The monomer–dimer gas on the diamond lattice with two types of bond

The infinite diamond lattice has sites A and B in each cell (r₁,r₂,r₃). With a bare letter meaning cell 0, the bonds of type 1 are the translates of A–B, A–B(−1,0,0) and A–B(0,−1,0); those of type 2 are the translates of A–B(0,0,−1). Dimers cover bonds, no two sharing a site, with activity 2z on type 1 and z on type 2, where z = 1. Bound the pressure p = lim (ln Z)/N per site.

Bounds are rounded outwards (lower ones down, upper ones up). Gaps and percentages come from the printed numbers.

By Heilmann–Lieb the matching polynomial's roots are real, with squares x ≤ 4×6 = 24, as a path continues along bonds of total weight at most 6. So p is the mean of g(x) = ½ ln(1 + x), whose derivatives alternate in sign. By Godsil, ⟨xᵏ⟩ counts closed walks of length 2k on the tree of self-avoiding paths, each outward step weighted by its activity over z.

From any site, the paths of 1, 2, … steps weigh 7, 36, 186, 960, 4956, and the closed walks of 2, 4, … steps 7, 7² + 3×2×5 + 6 = 85, 7³ + 2×7×36 + 3×2×5² + 6² + 186 = 1219, then 19009 and 312007.
With four rings of 6 bonds per cell, of total weight 112, the mean first departs from that on the tree of all non-reversing paths at k = 6: 5302885 − 12×112/2 = 5302213.

For k = 0, 1, …, the moments mₖ = ⟨xᵏ⟩ begin 1, 7, 85, 1219, 19009, 312007, 5302213, 92397907. The means of (24 − x)xᵏ begin 17, 83, 821, 10247, 144209, 2185955.

A Gauss, Radau or Lobatto rule replaces the spectrum by a few weighted nodes with the same moments up to order K, fixing none, one or both ends of x's range as nodes. The others are the roots of a polynomial that is orthogonal under the weight which vanishes at those ends. The rule integrates a Hermite interpolant of g, whose remainder has one sign, so rules with a node at 0 give lower bounds and the others upper bounds.
K = 1: Lobatto gives (17/24) g(0) + (7/24) g(24), so p ≥ 0.469.
   Gauss gives g(7), so p ≤ 1.040.
K = 2: Radau gives (36/85) g(0) + (49/85) g(85/7), so p ≥ 0.742.
   Radau gives (289/325) g(83/17) + (36/325) g(24) ≈ 0.7878 + 0.1783, so p ≤ 0.967.
K = 3: Lobatto gives (589/1642) g(0) + 0.59475 g(821/83) + (109/2342) g(24) ≈ 0 + 0.710 + 0.075, so p ≥ 0.785.
   Gauss, from the roots of 3x² − 52x + 109, gives 0.6338 g((26 − √349)/3) + 0.3662 g((26 + √349)/3) ≈ 0.3915 + 0.5064, so p ≤ 0.898.
K = 4: Radau, from the roots of 109x² − 2454x + 10817, gives 0.2685 g(0) + 0.48354 g(6.0149) + 0.2480 g(16.50) ≈ 0 + 0.4710 + 0.3549, so p ≥ 0.825.
   Radau, from the roots of 589x² − 8838x + 14705, gives 0.5648 g(1.906) + 0.4147 g(13.10) + 0.02047 g(24) ≈ 0.301 + 0.549 + 0.033, so p ≤ 0.883.
K = 5: Lobatto, from the roots of 2941x² − 59276x + 223243, gives 0.2407 g(0) + 0.45202 g(5.013) + 0.29805 g(15.14) + 0.0092088 g(24) ≈ 0 + 0.405 + 0.414 + 0.015, so p ≥ 0.834.
   Gauss, from the roots of 121x³ − 3351x² + 22873x − 22775, gives 0.4474 g(1.196) + 0.3767 g(8.983) + 0.1759 g(17.52) ≈ 0.1760 + 0.4334 + 0.2567, so p ≤ 0.867.
K = 6: Radau, from the roots of 22775x³ − 745683x² + 6893123x − 15693979, gives 0.1951 g(0) + 0.37401 g(3.3932) + 0.29993 g(11.174) + 0.13093 g(18.174) ≈ 0 + 0.27678 + 0.37481 + 0.19335, so p ≥ 0.844.
   Radau, from the roots of 268705x³ − 6820437x² + 41473909x − 35069165, gives 0.4110 g(1.005) + 0.36656 g(7.862) + 0.21837 g(16.52) + 0.0041034 g(24) ≈ 0.143 + 0.400 + 0.313 + 0.007, so p ≤ 0.863.

Gaps are relative to the last row's midpoint, p ≈ 0.853, and some odd K are skipped.
K | p ≥ | p ≤ | gap/p
6 | 0.844 | 0.863 | 2.2%
7 | 0.8473 | 0.8572 | 1.2%
8 | 0.8502 | 0.8559 | 0.67%
10 | 0.8519 | 0.8539 | 0.23%
12 | 0.85253 | 0.85321 | 0.080%
13 | 0.85261 | 0.85302 | 0.048%
These rules and 13 exact moments took 0.5 s. The Mayer series begins 7/2 − 85/4 + 1219/6 − 19009/8 ≈ −2191, with growing terms. At K = 8, knowing only x ≤ 48 gives p ≤ 0.8566, and having no ceiling p ≤ 0.8572, which multiply the gap by 1.1 and 1.2.

The covered share of the sites is ρ = ⟨zx/(1 + zx)⟩. Its derivatives in x alternate too, and the rules without the top node are Padé approximants. These are the first few.
ρ ≤ 7z/(1 + 7z) = 0.8750
ρ ≥ 49z/(7 + 85z) ≥ 0.5326
ρ ≤ (21z + 109z²)/(3 + 52z + 109z²) ≤ 0.7927
ρ ≥ (763z + 7913z²)/(109 + 2454z + 10817z²) ≥ 0.6484
ρ ≤ (847z + 13172z² + 22775z³)/(121 + 3351z + 22873z² + 22775z³) ≤ 0.7491
K = 13 gives 0.7125 ≤ ρ ≤ 0.7151. The Bethe approximation, which ignores rings, gives p ≈ 0.85259, and that lies 0.0023% of p below the lower bound.